First hole band in a continuum model of twisted bilayer MoTe₂ at 2.5°

Take a moiré period of 8.1 nm and a mass of 0.6 mₑ, rounded so that a wave p = (h, j), in reciprocal vectors 60° apart, costs 51|p|² = 51(h² + hj + j²) meV. Summing over g = (1, 0), (−1, 1), (0, −1), and with illustrative couplings, one valley's holes see −10 Σ cos(g·r + 90°) in layer 1 and −10 Σ cos(g·r − 90°) in layer 2. Tunnelling out of layer 2 multiplies by −18 Σ exp(iq·r), over q = (−1/3, −1/3), (2/3, −1/3), (−1/3, 2/3). Bloch vector k has p = k + G + K in layer 1 and k + G − K in layer 2, with K = (1/3, 1/3). G is any reciprocal vector. With bands E₁(k) ≤ E₂(k) ≤ …, bound the first one's width W and the gap Δ = min E₂ − max E₁, and test whether the band is topological.

Bounds not marked as approximate are rounded outwards (lower ones down, upper ones up), scaled squared distances up and margins down. Percentages and bounds on W and Δ come from the printed numbers.

The potential is at least −26 and the tunnelling at most 54 in norm, so H ≥ 51|p|² − 80. Using that on the waves beyond a cutoff, in the Schur complement, gives a lower matrix to set against Ritz's. At Γ and ±K, combine each wave with its turns by 120°, which takes (1, 0) to (−1, 1), and by 240°, weighted by 1, ωᵐ and ω²ᵐ, with ω = exp(2πi/3). H conserves this rotation index m, and the waves with |p|² ≤ 1/3 give these small matrices:

k | m | layer: diagonal entry | size of coupling | lowest level ≤ | with more waves
Γ | 0 | 1: 17 − 10 cos 90° = 17; 2: 17 − 10 cos 90° = 17 | 36 | −19.00 | [−22.97, −22.96]
Γ | 1 | 1: 17 − 10 cos 210° ≈ 25.6603; 2: 17 − 10 cos 210° ≈ 25.6603 | 18 | 7.67 | [−3.02, −3.01]
Γ | 2 | 1: 17 − 10 cos 330° ≈ 8.34; 2: 17 − 10 cos 330° ≈ 8.34 | 18 | −9.66 | [−11.25, −11.24]
K | 0 | 1: 17 − 10 cos 90° = 17; 2: 0 | 18√3 | −23.81 | [−28.21, −28.20]
K | 1 | 1: 17 − 10 cos 330° ≈ 8.34 | – | 8.34 | [−3.73, −3.72]
K | 2 | 1: 17 − 10 cos 210° ≈ 25.6603 | – | 25.67 | [4.22, 4.23]

Inversion with the layers swapped gives −K the levels of K, with the same m. In the whole zone |k| ≤ 1/√3, and one lower matrix serves for all levels below −2 if the omitted waves lie higher:

waves | omitted waves at least | upper − lower for E₁ and E₂ at the corners
24 | 51(√(13/3) − 1/√3)² − 80 ≈ 35 | up to about 1.2
42 | 51(√(19/3) − 1/√3)² − 80 ≈ 112 | up to about 0.0084
72 | 51(√(31/3) − 1/√3)² − 80 ≈ 275 | up to about 8.5×10⁻⁶

The symmetry k → −k, the rotations and a mirror with complex conjugation leave 1/12 of the zone, a triangle with corners Γ = (0, 0), M = (1/2, 0) and K = (1/3, 1/3). Cut it into cells, and let μ ≤ E₁ be the lower matrix's least eigenvalue. For any point c, μ − 51|k − c|² is concave in k, so its least value at the corners bounds the whole cell. With rounded entries, four triangles give E₁ ≥ −29.04:

corners | μ there | c | 51 × squared distance to c | least difference
Γ, M, (1/6, 1/6) | −22.97, −27.73, −26.38 | (0.34, 0) | 5.90, 1.31, 1.48 | −29.04
(1/6, 1/6), (1/3, 1/12), K | −26.38, −27.32, −28.21 | (0.32, 0.25) | 2.21, 1.32, 0.42 | −28.64
(1/3, 1/12), (5/12, 1/6), K | −27.32, −27.96, −28.21 | (0.33, 0.24) | 1.23, 0.34, 0.47 | −28.68
(1/3, 1/12), M, (5/12, 1/6) | −27.32, −27.73, −27.96 | (0.45, 0.1) | 0.81, 0.39, 0.17 | −28.13

From above, freeze each cell's lowest state at its centre. Its energy is convex in k, so the corners prove E₁ ≤ −21.40:

corners | frozen state's energy there
Γ, (1/4, 0), (1/12, 1/12) | −21.40, −24.85, −24.02
(1/12, 1/12), (1/4, 0), (1/6, 1/6) | −23.89, −25.28, −26.00
(1/6, 1/6), M, K | −25.58, −26.30, −27.15
(1/4, 0), M, (1/6, 1/6) | −25.49, −26.94, −25.41

E₂ is bounded from below like E₁, after adding to the lower matrix a large multiple of the projector on the centre's lowest state, which has rank one. Conversely, E₁ ≤ −28.20502 at K, E₁ ≥ −22.96587 at Γ and E₂ ≤ −11.24283 at Γ, so Δ ≤ 11.72304 and W ≥ 5.23915. The slack is the distance to that, as a share of it. Now bisect the worst cell repeatedly, each half keeping its parent's bound if that is better. Here the corner values and distances aren't rounded.

triangles, at most | min E₁ ≥ | max E₁ ≤ | min E₂ ≥ | W ≤ | slack | time
4 | −28.99 | −21.40 | −12.19 | 7.59 | 45% | 0.2 s
16 | −28.224 | −22.965 | −11.244 | 5.259 | 0.38% | 0.7 s
64 | −28.20503 | −22.96535 | −11.24315 | 5.23968 | 0.010% | 1.5 s

So 5.23915 ≤ W ≤ 5.23968 and 11.72220 ≤ Δ ≤ 11.72304 meV. The band is isolated, with Δ/W ≥ 2.2, and has m = 0, 0 and 0 at Γ, K and −K. Up to sign, their sum is the Chern number modulo 3, so that is a multiple of 3, perhaps zero.

As the bias (half of which is added to layer 1, and half taken from the last layer) varies from its 0 meV, these are the lowest state's m and the least margin by which it lies below the next:

bias | Γ | K | −K
0 | 0, by 11 | 0, by 24 | 0, by 24
5 | 0, by 11 | 0, by 26 | 0, by 22
15 | 0, by 10 | 0, by 31 | 0, by 18
40 | 0, by 6.8 | 0, by 40 | 0, by 10
80 | 0, by 1.6 | 0, by 41 | 0, by 3.1